Weighted Anderson clusters for a spin-½ Heisenberg strip with four sites, one triangle and one pendant spin per cell

Each cell n ∈ ℤ has spins aₙ, bₙ, cₙ and dₙ of length ½ (ħ = 1), and

H = Σₙ [aₙ·bₙ + aₙ·dₙ + dₙ·aₙ₊₁ + aₙ·aₙ₊₁ + bₙ·cₙ].

Bound the ground-state energy per cell, e, by sharing each coupling among its copies in a finite cluster, equally and then optimally.

Gaps come from the printed, rounded bounds.

If the translates of K add up to H, then e is at least K's lowest level. All bounds are verified and rounded outwards. On the consecutive sites a₁, b₁, c₁, d₁, a₂ (written a₁…a₂), equal shares give

K = a₁·b₁ + a₁·d₁ + d₁·a₂ + a₁·a₂ + b₁·c₁.

The sectors of K begin at −1.75 for total spin ½ (5 multiplets), −0.835 for 3/2 (4) and 1.25 for 5/2 (1). So e ≥ −1.75.

On d₁…a₃, equal shares give

K = a₂·b₂ + a₂·d₂ + (1/2) (d₁·a₂ + d₂·a₃) + a₂·a₃ + b₂·c₂.

The sectors of K begin at −1.661 for total spin 0 (5 multiplets), −1.81001 for 1 (9), −1.031 for 2 (5) and 1.25 for 3 (1). So e ≥ −1.811.

The lowest multiplet has ⟨d₁·a₂⟩ = −0.24 and ⟨d₂·a₃⟩ = 0.25. To first order, moving part of a positive coupling to a copy with a higher mean raises the level. Optimizing and rounding gives

K = a₂·b₂ + a₂·d₂ + 0.25 d₁·a₂ + 0.75 d₂·a₃ + a₂·a₃ + b₂·c₂.

The sectors of K begin at −(9 + √21)/8 ≈ −1.698 for total spin 0, −1.697 for 1, −0.925 for 2 and 1.25 for 3. So e ≥ −1.698.

Matrix-product states of bond dimension χ give e ≤ −1.542 (χ = 2), −1.628 (χ = 4), −1.634 (χ = 8) and −1.635 (χ = 16 to 48). For 13 of the 30 clusters tried, picked by their results, the table has the lower bound with equal shares, that level's total spin, and the bound with optimized shares. A gap is the distance to −1.635 as a fraction of |e| ≈ 1.635.

cluster | spins | states | equal shares | total spin | gap | optimized | gap | time
a₁…a₂ | 5 | 32 | −1.75 | ½ | 7.0% | −1.75 | 7.0% | 0.01 s
d₁…a₃ | 6 | 64 | −1.811 | 1 | 11% | −1.698 | 3.9% | 0.01 s
a₁…c₂ | 7 | 128 | −1.695 | ½ | 3.7% | −1.695 | 3.7% | 0.01 s
a₁…d₂ | 8 | 256 | −1.830 | 1 | 12% | −1.680 | 2.8% | 0.05 s
a₁…a₃ | 9 | 512 | −1.707 | ½ | 4.4% | −1.667 | 2.0% | 0.06 s
b₁…b₃ | 9 | 512 | −2.038 | ½ | 25% | −1.698 | 3.9% | 0.07 s
c₁…c₃ | 9 | 512 | −1.830 | degenerate | 12% | −1.680 | 2.8% | 0.06 s
d₁…d₃ | 9 | 512 | −1.888 | ½ | 15% | −1.678 | 2.6% | 0.04 s
d₁…a₄ | 10 | 1024 | −1.725 | 1 | 5.5% | −1.662 | 1.7% | 0.09 s
a₁…c₃ | 11 | 2048 | −1.677 | ½ | 2.6% | −1.662 | 1.7% | 0.1 s
a₁…d₃ | 12 | 4096 | −1.741 | 1 | 6.5% | −1.660 | 1.5% | 0.2 s
a₁…a₄ | 13 | 8192 | −1.688 | ½ | 3.2% | −1.653 | 1.1% | 0.3 s
d₁…a₅ | 14 | 16384 | −1.700 | 0 | 4.0% | −1.651 | 0.98% | 1 s

So −1.651 ≤ e ≤ −1.635. The lower bound comes from the row d₁…a₅, whose shares are listed below. Optimized, a₁…a₃ already beats the −1.677 of eleven spins with equal shares. The cluster b₁…b₃, which cuts a₁·b₁, a₁·d₁, a₁·a₂ on the left and a₃·d₃, a₃·a₄, b₃·c₃ on the right, leaves an optimized gap of 0.063, which is 2.0 times the 0.032 of a₁…a₃, which cuts d₀·a₁, a₀·a₁ on the left and a₃·b₃, a₃·d₃, a₃·a₄ on the right.

On d₁…a₅, the rounded shares below, listed from left to right, prove e ≥ −1.651. At the optimum, some state of the lowest level gives all copies of a term one mean. The means are uncertified.

term | copies' means at equal shares | new shares | common mean at the optimum | trial state
aₙ·bₙ | −0.24, −0.25, −0.22 | 0.19, 0.5, 0.31 | −0.305 | −0.295
aₙ·dₙ | −0.44, −0.64, −0.47 | 0.34, 0.48, 0.18 | −0.367 | −0.136
dₙ·aₙ₊₁ | −0.45, −0.06, 0.05, 0.25 | 0.05, 0.43, 0.42, 0.1 | −0.377 | −0.590
aₙ·aₙ₊₁ | −0.09, −0.08, −0.47 | 0.39, 0.45, 0.16 | 0.041 | 0.035
bₙ·cₙ | −0.68, −0.68, −0.69 | 0.2, 0.49, 0.31 | −0.643 | −0.649

Periodic rings have the uncertified energies per cell −1.6460 for 3 cells (inside [−1.651, −1.635]) and −1.6428 for 4 (inside).

With coupling J on bₙ·cₙ, the cluster d₁…a₃ has these rounded best shares. The upper bounds use χ ≤ 16.

J | equal-share bound | shares of dₙ·aₙ₊₁ | e ≥ | e ≤
0.25 | −1.333 | 0.42, 0.58 | −1.295 | −1.212
0.5 | −1.480 | 0.35, 0.65 | −1.418 | −1.334
1.5 | −2.162 | 0.2, 0.8 | −2.029 | −1.973
2 | −2.523 | 0, 1 | −2.367 | −2.327